Random isotopes in a harmonic triangular lattice: the zero-point energy

Atoms of mass 1 on an infinite triangular lattice move in two dimensions. A spring along the unit vector d costs ½K(d·(x_i − x_j))², with K = 1 to first neighbours (3 springs per atom). Independently, with probability 1/5, each atom has its mass multiplied by 4.
Bound the quantum ground-state energy per atom, e, with ħ = 1.

Bounds and ranges, including those in percent, are rounded outwards (lower ends down, upper ends up). Gaps and other percentages come from the printed bounds.

Let ξ = 1 or 1/4 be the factor on an atom's inverse mass, so that ξ_k = ⟨ξᵏ⟩ = 0.85, 13/16, 0.803125, 205/256, 4097/5120. With D the force-constant matrix in mass-weighted coordinates, e = ½ tr √D per atom. This is 1.63977 to 1.63998 if every ξ = 1, and 0.81988 to 0.81999 if every ξ = 1/4. It is jointly concave in the ξ's and, as a trace norm, jointly convex in their square roots. By Jensen's inequality, the uniform crystal with ξ = 0.85 gives e ≤ 1.5120, and that with ξ = 0.81 = ⟨√ξ⟩² gives e ≥ 1.4757. The latter is also the energy of two pure domains, up to rounding.

At most μ₀ = 2 modes per atom can have ω > 0. The moments μ_k = tr Dᵏ per atom are sums over closed walks on the atoms. Staying has the matrix weight Σ K ddᵀ/m, and stepping along a spring −K ddᵀ/m. Using one atom j times brings a factor ξ_j:
μ₁ = 6ξ₁ = 5.1
μ₂ = 18ξ₂ + 6ξ₁² = 18.96
μ₃ = 54ξ₃ + 54ξ₁ξ₂ + (3/2)ξ₁³ = 81.5836875
μ₄ = 162ξ₄ + 216ξ₁ξ₃ + 114ξ₂² + 42ξ₁²ξ₂ + (3/2)ξ₁⁴ ≈ 377.8764
μ₅ = 486ξ₅ + 810ξ₁ξ₄ + 900ξ₂ξ₃ + (495/2)ξ₁²ξ₃ + 255ξ₁ξ₂² + 30ξ₁³ξ₂ − (15/4)ξ₁⁵ ≈ 1827.526

Now 2e sums ω over the modes, and μ_k sums ω²ᵏ. By Hölder's inequality, e ≤ ½√(μ₀μ₁) ≤ 1.5969 and e ≥ ½√(μ₁³/μ₂) ≥ 1.3225. Polynomials that are nonnegative for ω ≥ 0 and have no odd power beyond ω, summed over the modes, do better:
(ω − 1)²(ω − 2)²(ω² + 6ω + 11) = ω⁶ − 12ω⁴ + 75ω² − 108ω + 44 ≥ 0, so 216e ≤ 44μ₀ + 75μ₁ − 12μ₂ + μ₃, or e ≤ 1.5027.
ω(ω − 1.5)²(ω − 2)²(244ω³ + 1708ω² + 4309ω + 4116) = 244ω⁸ − 3194ω⁶ + 16155.25ω⁴ − 47655ω² + 37044ω ≥ 0, so 74088e ≥ 47655μ₁ − 16155.25μ₂ + 3194μ₃ − 244μ₄, or e ≥ 1.4187.

Such polynomials with n double roots need the moments up to μ_2n, and the best roots are Gauss nodes. The moments are exact, from an expansion in the fluctuations of ξ with the listed number of terms.
n | μ_2n/μ_(2n−1) | terms | e ≥ | e ≤ | gap/upper bound | seconds from n − 1 to n
2 | 4.63 | 636 | 1.431 | 1.501 | 4.7% | 0.005
3 | 4.97 | 4548 | 1.4581 | 1.4860 | 1.9% | 0.02
4 | 5.15 | 30360 | 1.4688 | 1.4822 | 0.90% | 0.09
5 | 5.25 | 190620 | 1.4732 | 1.4808 | 0.51% | 0.6
6 | 5.33 | 1171548 | 1.4753 | 1.4801 | 0.32% | 6
The moments haven't caught up with the lower bound from uniform crystals, and 1.4757 ≤ e ≤ 1.4801.

The random mixture lies at most 0.30% above two pure domains. At other probabilities, with n = 5 or the domains for the lower bound:
probability | μ₁ | μ₂ | e ≥ | e ≤ | excess over domains
0.1 | 5.55 | 21.44625 | 1.5577 (domains) | 1.5612 | at most 0.22%
0.25 | 4.875 | 17.742 | 1.4347 (domains) | 1.4404 | at most 0.40%
0.5 | 3.75 | 11.90625 | 1.2298 (domains) | 1.2368 | at most 0.57%
0.75 | 2.625 | 6.4921875 | 1.0248 (domains) | 1.0308 | at most 0.59%
0.9 | 1.95 | 3.44625 | 0.9018 (domains) | 0.9058 | at most 0.44%